8 repelling beads joined by 11 springs into two beads bridged by strands of 1, 2, 2, 2 and 4 springs

Classical beads a to h move in three dimensions. Each of the springs ab, ac, bc, bd, be, bh, cd, ce, cf, fg, gh has the energy r²/2, and each of the 28 pairs of beads adds 1/r³, r being their distance. Springs can cross. Enclose the lowest energy E₀.

Bounds are rounded outwards (lower ones down, upper ones up), the best c down, and energies in other dimensions up. Unless stated otherwise, gaps come from the printed bounds, and shares of the gap are rounded so that they add up.

For any w > 0, 1/r³ ≥ m(w) − wr²/2 with m = (5/2)(w/3)^(3/5), and equality at w = 3/r⁵. Giving each pair a weight w leaves Σ m(w) plus a quadratic form in the positions, with the matrix Ω = L − L(w), where L is the springs' graph Laplacian and L(w) that of the weights. So Ω ⪰ 0 proves E₀ ≥ Σ m(w).

Equal weights. The degrees are 2, 5, 5, 2, 2, 2, 2, 2, and det(λ − L) = λ(λ − 2)²(λ² − 8λ + 11)(λ³ − 10λ² + 27λ − 16). Its lowest nonzero root, 0.8226, must cover the eigenvalue 8w of L(w), so w = 0.1028 (rounded down) and E₀ ≥ 9.24.

Paths. There are 11, 14, 3 pairs at graph distances D = 1, 2, 3. Try w = c/D⁵. By Cauchy–Schwarz a pair's r² is at most D times the sum of r² along a shortest path, so it loads each spring there by c/D⁴, shared equally among such paths. The loads, divided by c, are
bh cf: 1 + 5/16 + (3/2)/81 = 1.331
fg gh: 1 + 2/16 + (3/2)/81 = 1.1435
ab ac bd be cd ce: 1 + 2/16 + (1/2)/81 = 1.1312
bc: 1 + 2/16 = 1.125
Loads up to 1 keep Ω ⪰ 0, so c ≈ 0.7513. The unrounded c gives m ≈ 1.08932, 0.13617, 0.04035 and E₀ ≥ 14.00. Testing Ω directly allows c = 0.8382, for 14.96.

Free weights. E is convex in the Gram matrix of the beads, so its minimum in 7 dimensions is easy to find, and its unrounded distances give the best w, here rounded down.
pairs | D | r | w | m | r in 3D
ab ac bd be cd ce | 1 | 1.318 | 0.754 | 1.0917 | 1.32–1.33
bc | 1 | 1.222 | 1.1 | 1.3693 | 1.22
bh cf | 1 | 1.382 | 0.596 | 0.9480 | 1.39
fg gh | 1 | 1.316 | 0.76 | 1.0969 | 1.32
ad ae de | 2 | 1.883 | 0.126 | 0.3732 | 1.66–2.35
af ah df dh ef eh | 2 | 2.300 | 0.0466 | 0.2054 | 2.07–2.72
bf ch | 2 | 2.110 | 0.0716 | 0.2658 | 2.12
bg cg | 2 | 2.204 | 0.0577 | 0.2335 | 2.21
fh | 2 | 2.083 | 0.0765 | 0.2766 | 2.10
ag dg eg | 3 | 2.766 | 0.0185 | 0.1180 | 2.44–3.31
Ω has the diagonal 0.128, 0.913, 0.913, 0.128, 0.128, 0.356, 0.309, 0.356, and exact elimination finds only the positive pivots 0.128, 0.441, 0.128, 0.004, 0.003, 0.002, 0.002. So E₀ ≥ 15.99. Weights of 14 digits (<0.01 s) give 15.99, and with the best of 150 descents in 3D,
15.99 ≤ E₀ ≤ 16.18.

Relative to the upper bound, the gap is 43% with equal weights, 13% with paths, 7.5% with the best c and 1.2% with free weights. The relaxed optimum spans 4 dimensions (numerically), with Σx² = 6.97, 2.92, 1.77, 1.77 along its principal axes. The trial has Σx² = 7.84, 2.94, 2.76. Of the gap, from unrounded values, 0.2% is the quadratic form Ω, and the tangents lose 99.8%, led by the rows of ad (50.7%), af (35.4%) and ag (12.7%). The best energies found in 1D (29.47) and in 2D (18.02) obey the same bound.